Free energy of the four-state Potts model with couplings of both signs on the martini lattice with two types of bond

The infinite martini lattice has sites A, B, C and D in each cell (x,y). With a bare letter meaning cell 0, the bonds of type 1 are the translates of A–B, A–C and B–C; those of type 2 are the translates of A–D(0,−1), B–D(−1,0) and C–D. Each site has one of the colours a, b, c, d, and δᵢⱼ is 1 for equal colours and 0 otherwise. The Boltzmann weight has a factor (3/5)^δᵢⱼ for each bond of type 1 and 10^δᵢⱼ for each bond of type 2. Z sums these weights on a box of N sites with free boundaries. Bound p = lim (ln Z)/N, which is −βf per site.

Bounds are rounded outwards (lower ones down, upper ones up). Gaps and percentages come from the printed numbers.

Label sublattices by x − y mod 3, and give the states a, b, c, d independent probabilities (1/17, 27/34, 1/17, 3/34) on A₀, B₂ and C₁; (1/17, 1/17, 27/34, 3/34) on A₁, B₀ and C₂; (27/34, 1/17, 1/17, 3/34) on A₂, B₁ and C₀; (133/136, 1/136, 1/136, 1/136) on D₀; (1/136, 133/136, 1/136, 1/136) on D₁; (1/136, 1/136, 133/136, 1/136) on D₂. By Gibbs–Bogoliubov, p is at least any state's entropy plus its mean log weight, here 0.5805 + 0.0785 ln(3/5) + 0.5836 ln 10, so p ≥ 1.8841.

Order the sites by y, then x, then letter, and write the weight as a product of one factor W per site, which depends on that site and on a few earlier ones, its shield. Summing over the last site turns its W into a number R(shield), and so on backwards, so each site multiplies Z by between min R and max R. Moving a positive factor from some sites in one W to their translates in another leaves p unchanged, and can make R more even. Each site is numbered 0, and its shield 1, 2, … is the first k of its list, but always includes those before the semicolon, with which it interacts.
A: D(0,−1); D(−1,0), D(1,−1), D(2,−1), D(3,−1), D(−2,0), D(4,−1)
B: A, D(−1,0); D(1,−1), D(2,−1), D(3,−1), D(−2,0), D(4,−1)
C: B, A; D(1,−1), D(−1,0), D(2,−1), D(3,−1), D(−2,0)
D: C; D(1,−1), D(−1,0), D(2,−1), D(3,−1), D(−2,0), D(4,−1)
Shield states are listed up to permuting the colours.

With nothing moved, only the sites that interact with site 0 matter.
A: W = 10^δ₀₁, and R = 10 + 3 = 13 always.
B: W = (3/5)^δ₀₁ · 10^δ₀₂, so R(aa) = 6 + 3 = 9, R(ab) = 3/5 + 10 + 2 = 63/5.
C: W = (3/5)^(δ₀₁ + δ₀₂), so R(aa) = 9/25 + 3 = 84/25, R(ab) = 2×3/5 + 2 = 16/5.
D: W = 10^δ₀₁, and R = 10 + 3 = 13 always.
Hence 13 × 9 × 16/5 × 13 ≤ e^(4p) ≤ 13 × 63/5 × 84/25 × 13, and 2.122 ≤ p ≤ 2.219.

At k = 1, move factors from 1,2 of C to 0,1 of B.
A: W = 10^δ₀₁, and R = 10 + 3 = 13 always.
B: W = (3/5)^δ₀₁ · 10^δ₀₂ · (12/11)^δ₀₁, so R(aa) = 72/11 + 3 = 105/11, R(ab) = 36/55 + 10 + 2 = 696/55.
C: W = (3/5)^(δ₀₁ + δ₀₂) · (11/12)^δ₁₂, so R(aa) = 33/100 + 3×11/12 = 77/25, R(ab) = 2×3/5 + 2 = 16/5.
D: W = 10^δ₀₁, and R = 10 + 3 = 13 always.
Hence 13 × 105/11 × 77/25 × 13 ≤ e^(4p) ≤ 13 × 696/55 × 16/5 × 13, and 2.127 ≤ p ≤ 2.208.

At k = 2, move factors from 1,2 of A to 2,0 of D; 1,2 of B to 0,2 of A and 1,2 of C to 0,1 of B.
A: W = 10^δ₀₁ · (16/13)^δ₁₂ · (11/15)^δ₀₂, so R(aa) = 352/39 + 3×16/13 = 496/39, R(ab) = 10 + 11/15 + 2 = 191/15.
B: W = (3/5)^δ₀₁ · 10^δ₀₂ · (15/11)^δ₁₂ · (20/19)^δ₀₁, so R(aa) = 1800/209 + 3×15/11 = 2655/209, R(ab) = 12/19 + 10 + 2 = 240/19.
C: W = (3/5)^(δ₀₁ + δ₀₂) · (19/20)^δ₁₂, so R(aa) = 171/500 + 3×19/20 = 399/125, R(ab) = 2×3/5 + 2 = 16/5.
D: W = 10^δ₀₁ · (13/16)^δ₀₂, so R(aa) = 65/8 + 3 = 89/8, R(ab) = 10 + 13/16 + 2 = 205/16.
Hence 496/39 × 240/19 × 399/125 × 89/8 ≤ e^(4p) ≤ 191/15 × 2655/209 × 16/5 × 205/16, and 2.162 ≤ p ≤ 2.200.

At k = 3, move factors from 1,2 of A to 2,0 of D; 1,2 of B to 0,2 of A; 2,3 of C to 0,3 of A; 1,2 of C to 0,1 of B; 1,3 of C to 0,3 of B and 1,2 of D to 0,3 of C.
A: W = 10^δ₀₁ · (27/22)^δ₁₂ · (14/19)^δ₀₂ · (108/107)^δ₀₃, so R(aaa) = 9.128 + 3×1.227 = 12.809, R(aab) = 9.043 + 1.239 + 2×1.227 = 12.736, R(aba) = 10.093 + 0.737 + 2 = 12.830, R(abb) = 10.000 + 0.744 + 2 = 12.744, R(abc) = 10.000 + 0.737 + 1.009 + 1 = 12.746.
B: W = (3/5)^δ₀₁ · 10^δ₀₂ · (19/14)^δ₁₂ · (20/19)^δ₀₁ · (108/107)^δ₀₃, so R(aaa) = 8.652 + 3×1.357 = 12.723, R(aab) = 8.57143 + 1.36983 + 2×1.35714 ≈ 12.656, R(aba) = 0.637 + 10.000 + 2 = 12.637, R(abb) = 0.632 + 10.093 + 2 = 12.725, R(abc) = 0.632 + 10.000 + 1.009 + 1 = 12.641.
C: W = (3/5)^(δ₀₁ + δ₀₂) · (107/108)^(δ₁₃ + δ₂₃) · (19/20)^δ₁₂ · (20/23)^δ₀₃, so R(aaa) = 0.2919 + 3×0.9325 = 3.0894, R(aab) = 0.3420 + 0.8261 + 2×0.9500 = 3.0681, R(aba) = R(abb) = 0.51691 + 0.59444 + 2×0.99074 ≈ 3.0928, R(abc) = 2×0.6000 + 0.8696 + 1 = 3.0696.
D: W = 10^δ₀₁ · (22/27)^δ₀₂ · (23/20)^δ₁₂, so R(aaa) = R(aab) = 253/27 + 3×23/20 = 6923/540, R(aba) = R(abb) = R(abc) = 10 + 22/27 + 2 = 346/27.
Hence, rounding outwards, 12.736 × 12.637 × 3.0680 × 346/27 ≤ e^(4p) ≤ 12.831 × 12.726 × 3.0929 × 6923/540, and 2.1881 ≤ p ≤ 2.1940.

Next, arbitrary moved factors are optimized for each side separately, the lower one by a local search. The upper bound is then the Markov entropy decomposition, which replaces the entropy per site by that of a site given its shield. Gaps are relative to Δ = p − 1.7222, the gain over uniformly random states, which is 0.468 at the midpoint of the best bounds.
k | shield states | p ≥ | p ≤ | gap/Δ | time
1 | 6 | 2.130 | 2.208 | 17% | 0.07 s
2 | 8 | 2.163 | 2.199 | 7.7% | 0.08 s
3 | 20 | 2.1891 | 2.1920 | 0.62% | 0.1 s
4 | 60 | 2.1897 | 2.1915 | 0.38% | 0.1 s
5 | 204 | 2.19005 | 2.19021 | 0.034% | 0.2 s
6 | 748 | 2.190084 | 2.190174 | 0.019% | 0.7 s
7 | 2,860 | 2.1901437 | 2.1901506 | 0.0015% | 10 s

The Bethe approximation, 2.1913, lies 0.25% of Δ above the best upper bound. At k = 5, the upper bound is 2.219 with nothing moved, no better with one-site factors, 2.19036 with pairs and 2.19021 with triples, as with all factors.

The local distribution that attains the k = 7 upper bound has, uncertified, ⟨δᵢⱼ⟩ = 0.174 on type 1 and ⟨δᵢⱼ⟩ = 0.769 on type 2, against 0.105 and 0.778 in the product state. With the weight 10^(δᵢⱼ) changed to w^(δᵢⱼ), the bounds on p are these.
w | product state ≥ | k = 5 ≥ | k = 5 ≤
4 | 1.550 | 1.7259450 | 1.7259525
6 | 1.626 | 1.914393 | 1.914431
8 | 1.757 | 2.064837 | 2.064924
10 | 1.884 | 2.19005 | 2.19021
15 | 2.136 | 2.43394 | 2.43425
20 | 2.326 | 2.61762 | 2.61808